Exactly solvable pieces for the SU(4) Heisenberg model on a partly triangle-decorated prismatic pentagonal lattice, J = (1, 1, 1, 1)

SU(4) spins, each with four colours, sit on the infinite prismatic pentagonal lattice with an extra site joined to both ends of each bond of one kind. Its 2D cell has five sites (A1, A2, B, C1, C2), and A2(−1,0) is A2 shifted by (−1,0) cells. Each cell's nine bonds form four symmetry classes:
class 1, J₁ = 1: A1–A2, A1–A2(−1,0) (original bonds, making chains)
class 2, J₂ = 1: A1–C1, A1–C2, A2–C1, A2–C2(1,0) (making chains)
class 3, J₃ = 1: A1–B(0,−1), A2–B (original bonds, making three-site paths)
class 4, J₄ = 1: B–B(1,0) (original bonds, making chains)
H = Σ J Pᵢⱼ counts each bond once, and Pᵢⱼ swaps two sites' colours. Bound the ground-state energy per site, e.

Decimal bounds are rounded outwards (lower ones down, upper ones up). Gaps and percentages come from the printed numbers.

Let pₖ be the mean of ⟨P⟩ over class k. The classes have 2/5, 4/5, 2/5 and 1/5 bonds per site, so e = (2/5)p₁ + (4/5)p₂ + (2/5)p₃ + (1/5)p₄. An operator inequality on a small piece, averaged over its symmetry copies, constrains p₁, p₂, p₃ and p₄ in any state. Minimizing e under such constraints gives a lower bound. A piece's sites are numbered as listed. The sum C of all swaps within a set equals Σ (column − row) over the boxes of its Young diagram, which has at most four rows, and subsets' diagrams combine by the Littlewood–Richardson rule. Diagrams are given by row lengths, in the order of the C terms.

Single bonds allow −1 ≤ p₁, p₂, p₃, p₄ ≤ 1, so e ≥ −9/5, with the optimum p = (−1, −1, −1, −1).

Stars.
(a) On the four-arm star {B, A2, A1(0,1), B(1,0), B(−1,0)}, P₁₂+P₁₃+P₁₄+P₁₅ = C(1…5) − C(2…5) has minimum −3, at [2,1³] [2,1,1] (C = −5, −2), and next −2, for example at [2,2,1] [2,2] (C = −2, 0). Its bonds 1–2, 1–3 (class 3) and 1–4, 1–5 (class 4) give 2p₃ + 2p₄ ≥ −3, which the last optimum's −4 violates.
(b) On the five-arm star {A1, A2, C1, C2, A2(−1,0), B(0,−1)}, P₁₂+P₁₃+P₁₄+P₁₅+P₁₆ = C(1…6) − C(2…6) has minimum −3, at [2,2,1,1] [2,2,1] (C = −5, −2) and [3,1³] [3,1,1] (C = −3, 0), and next −2, for example at [3,2,1] [3,2] (C = 0, 2). Its bonds 1–2, 1–5 (class 1), 1–3, 1–4 (class 2) and 1–6 (class 3) give 2p₁ + 2p₂ + p₃ ≥ −3, which the last optimum's −5 violates.
By p₂ ≥ −1, (a) and (b), e = (2/5)p₂ + (1/10)(2p₃ + 2p₄) + (1/5)(2p₁ + 2p₂ + p₃) ≥ −2/5 − 3/10 − 3/5 = −13/10, now at p = (0, −1, −1, −1/2).

Simplices gain nothing, as p = (0, −1, −1, −1/2) still satisfies the one inequality kept for these pieces: p₁ + 2p₂ ≥ −3, from equal weights on the triangle {A1, A2, C1}.

Pieces with weighted inner bonds.
(c) On the triangle {C1, A1, A2}, 2(P₁₂+P₁₃) − P₂₃ = 2C(1…3) − 3C(2,3) has minimum −3, at [1³] [1,1] (C = −3, −1) and [2,1] [2] (C = 0, 1), and next 3, for example at [2,1] [1,1] (C = 0, −1). Its bonds 2–3 (class 1) and 1–2, 1–3 (class 2), counted with their weights, give −p₁ + 4p₂ ≥ −3, which the last optimum's −4 violates.
By p₄ ≥ −1, (a), (b) and (c), e = (1/25)p₄ + (2/25)(2p₃ + 2p₄) + (6/25)(2p₁ + 2p₂ + p₃) + (2/25)(−p₁ + 4p₂) ≥ −1/25 − 6/25 − 18/25 − 6/25 = −31/25, now at p = (−2/5, −17/20, −1/2, −1).

Trial states give upper bounds.
A group of n sites, antisymmetrized in n colours, has P = −1 inside. Between groups of n and m sites with s colours in common, ⟨P⟩ = s/(nm).
Colour {A1, C1, C2} with 1,2,3, {A2, A1(1,0), C2(1,0)} with 1,2,4, {B, B(1,0), B(2,0)} with 1,3,4, {A1(0,1), A2(0,1), C1(0,1)} with 1,2,4 and {C2(0,1), A2(−1,1), C1(−1,1)} with 1,2,3, and repeat by (2,−1) and (1,1). Then p₁ = (2 × (−1) + 4 × 2/9)/6 = −5/27, p₂ = (8 × (−1) + 4 × 2/9)/12 = −16/27, p₃ = 2/9 and p₄ = (2 × (−1) + 1/3)/3 = −5/9, so e ≤ −77/135 < −0.5703.
Colour {A1, A2, C1, C2} with 1,2,3,4, {B, B(1,0), B(2,0)} with 1,2,3, {A1(0,1), A2(0,1), C1(0,1), C2(0,1)} with 1,2,3,4 and {A1(0,2), A2(0,2), C1(0,2), C2(0,2)} with 1,2,3,4, and repeat by (2,−1) and (1,1). Then p₁ = (3 × (−1) + 3 × 1/4)/6 = −3/8, p₂ = (9 × (−1) + 3 × 1/4)/12 = −11/16, p₃ = 1/4 and p₄ = (2 × (−1) + 1/3)/3 = −5/9, so e ≤ −32/45 < −0.7111.
Random colours have e = 9/20, and the second state gains 209/180 on that.

Each row keeps the pieces above it, except in the last column. Gaps run from the exact fractions above to the −32/45 of the second state, relative to that gain.
pieces added | inequalities kept for these pieces (the strongest for each left side) | e ≥ | gap | e ≥ from these and single bonds
single bonds | 8 | −1.8000 | 94% | −1.8000
stars | 18 | −1.3000 | 51% | −1.3000
simplices | 1 | −1.3000 | 51% | −1.8000
pieces with weighted inner bonds | 13 | −1.2400 | 46% | −1.8000
Of the inequalities kept in all rows together, 28 aren't printed above, as no bound in the table needs them.

So −1.2400 ≤ e ≤ −0.7111. The second state leaves slack 4/9 in p₄ ≥ −1, 43/18 in (a), 9/8 in (b) and 5/8 in (c). Multiplied by 1/25, 2/25, 6/25 and 2/25, that is 3%, 36%, 51% and 9% of the gap of 119/225 (99% in all, owing to rounding). With e ≤ −32/45, single bonds and the lettered inequalities force p₁ ≤ 0.649; p₂ ≤ 0.237.

Varying J₃ alone also uses:
  2p₁ + 2p₂ ≥ −3, from equal weights on the four-arm star {A1, A2, C1, C2, A2(−1,0)}
The bound is then a broken line:
J₃ | optimal p | e ≥
0 to 3/5 | (−3/5, −9/10, 0, −1) | −29/25
3/5 to 11/10 | (−2/5, −17/20, −1/2, −1) | −26/25 − (1/5)J₃
11/10 to 2 | (−1/5, −4/5, −1, −1/2) | −41/50 − (2/5)J₃